Ternary alloy on the diamond lattice: how to share the energy among clusters

The infinite diamond lattice has sites (0,0,0), (1,1,1), repeated with periods (2,2,0), (2,0,2) and (0,2,2), with metric R² = x² + y² + z². Each site holds an atom X, Y or Z. An X or Y has the energy −μ, and a pair of them has V, labelled by its symmetry class and species. Z has no energy.

class | R² | example | pairs per site
1 | 3 | (0,0,0) to (1,1,1) | 2
2 | 8 | (0,0,0) to (2,2,0) | 6

Bound the ground-state energy per site, E₀, for (V₁_XX, V₁_YY, V₁_XY, V₂_XX, V₂_YY, V₂_XY, μ_X, μ_Y) = (3, 2, −1, 1, 1, 1, 4, 9), (3, 1, 2, 1, 1, −1, 9, 1) and (8, 2, 6, 2, 3, −1, 23, 23).

With θ and P the fractions of sites and of ordered pairs that hold those species, the energy per site is E = 2V₁_XX P₁_XX + 2V₁_YY P₁_YY + 4V₁_XY P₁_XY + 6V₂_XX P₂_XX + 6V₂_YY P₂_YY + 12V₂_XY P₂_XY − μ_X θ_X − μ_Y θ_Y. If a cluster's energy ε averages to E over its symmetry images, then E₀ ≥ min ε. Equal shares divide each coefficient by the number of such terms in the cluster. Optimized shares, from a linear program, move weight between terms that are congruent under the lattice's symmetries. Consistent marginals also allow differences of congruent products that are not in H, which average to zero too. Every bound is checked exactly on all states. The clusters need not be nested, and a site's letter also stands for its value.

sites | cluster | terms in θ_X, θ_Y, P₁_XX, P₁_YY, P₁_XY, P₂_XX, P₂_YY, P₂_XY | states up to symmetry
5 | a (0,0,0), b (2,2,0), c (1,1,1), d (2,0,2), e (0,2,2) | 5, 5, 4, 4, 8, 6, 6, 12 | 45
6 | a (1,−1,−1), b (2,−2,0), c (0,0,0), d (3,−1,1), e (1,1,1), f (2,0,2) | 6, 6, 6, 6, 12, 6, 6, 12 | 92
8 | a (1,−1,−1), b (−1,1,−1), c (0,0,0), d (2,2,0), e (−1,−1,1), f (1,1,1), g (2,0,2), k (0,2,2) | 8, 8, 7, 7, 14, 12, 12, 24 | 771

For (3, 2, −1, 1, 1, 1, 4, 9), take species X where z ≡ 0 mod 5; species Y for 1, 4; otherwise species Z (10-site cell). Its moments (θ_X, θ_Y, P₁_XX, P₁_YY, P₁_XY, P₂_XX, P₂_YY, P₂_XY) are (1/5, 2/5, 0, 0, 1/5, 1/15, 4/15, 0), so E₀ ≤ −16/5. The table gives a lowest state of each cluster under equal shares, and its lower bounds. Gaps, in brackets, are relative to the ordering energy (a uniformly random configuration’s energy minus this one’s), −1 + 16/5 = 11/5. Consistent marginals gain nothing over optimized shares on these clusters. An entry “same” repeats the bound to its left.

sites | lowest state | equal | optimized
5 | ZYXYY | −47/10 (68%) | −42/13 (1.4%)
6 | ZZZYYX | −10/3 (6.1%) | same
8 | ZYZYYXYY | −223/56 (36%) | −42/13 (1.4%)

So −42/13 ≤ E₀ ≤ −16/5. On 5 sites equal shares pick ZYXYY, which, averaged over the cluster's symmetries, gives ⟨cˣ⟩ = 1 but ⟨aˣ⟩ = 0 (aˣ is 1 if a holds X, and otherwise 0), although these are congruent.

For (3, 1, 2, 1, 1, −1, 9, 1), take species Y where y ≡ 1 mod 4; species X for 3; otherwise species Z (4-site cell). Its moments are (1/4, 1/4, 0, 0, 0, 1/12, 1/12, 1/6), so E₀ ≤ −7/2. Gaps, in brackets, are relative to the ordering energy, −14/9 + 7/2 = 35/18. Consistent marginals gain nothing over optimized shares on these clusters.

sites | lowest state | equal | optimized
5 | XXZYY | −6 (129%) | −7/2
6 | ZXXZZY | −25/6 (34%) | same
8 | XXZXYZXY | −23/4 (116%) | −7/2

So E₀ = −7/2. On 5 sites equal shares pick XXZYY, which gives ⟨cʸ⟩ = 0 but ⟨aʸ⟩ = 1/2.

For (8, 2, 6, 2, 3, −1, 23, 23), take species Z where 3x − z ≡ 0, 3, 6 mod 13; species X for 1, 2, 4, 5; otherwise species Y (26-site cell). Its moments are (4/13, 6/13, 1/13, 3/13, 3/26, 1/26, 11/78, 5/26), so E₀ ≤ −157/13. Gaps, in brackets, are relative to the ordering energy, −76/9 + 157/13 = 425/117. Consistent marginals gain nothing over optimized shares on these clusters.

sites | lowest state | equal | optimized
5 | XXZYY | −87/5 (147%) | −121/10 (0.64%)
6 | ZXYXYZ | −14 (53%) | same
8 | XXZXYZXY | −69/4 (142%) | −121/10 (0.64%)

So −121/10 ≤ E₀ ≤ −157/13.

The linear programs for the two largest clusters took 0.05 s on 6 sites and 0.3 s on 8 sites.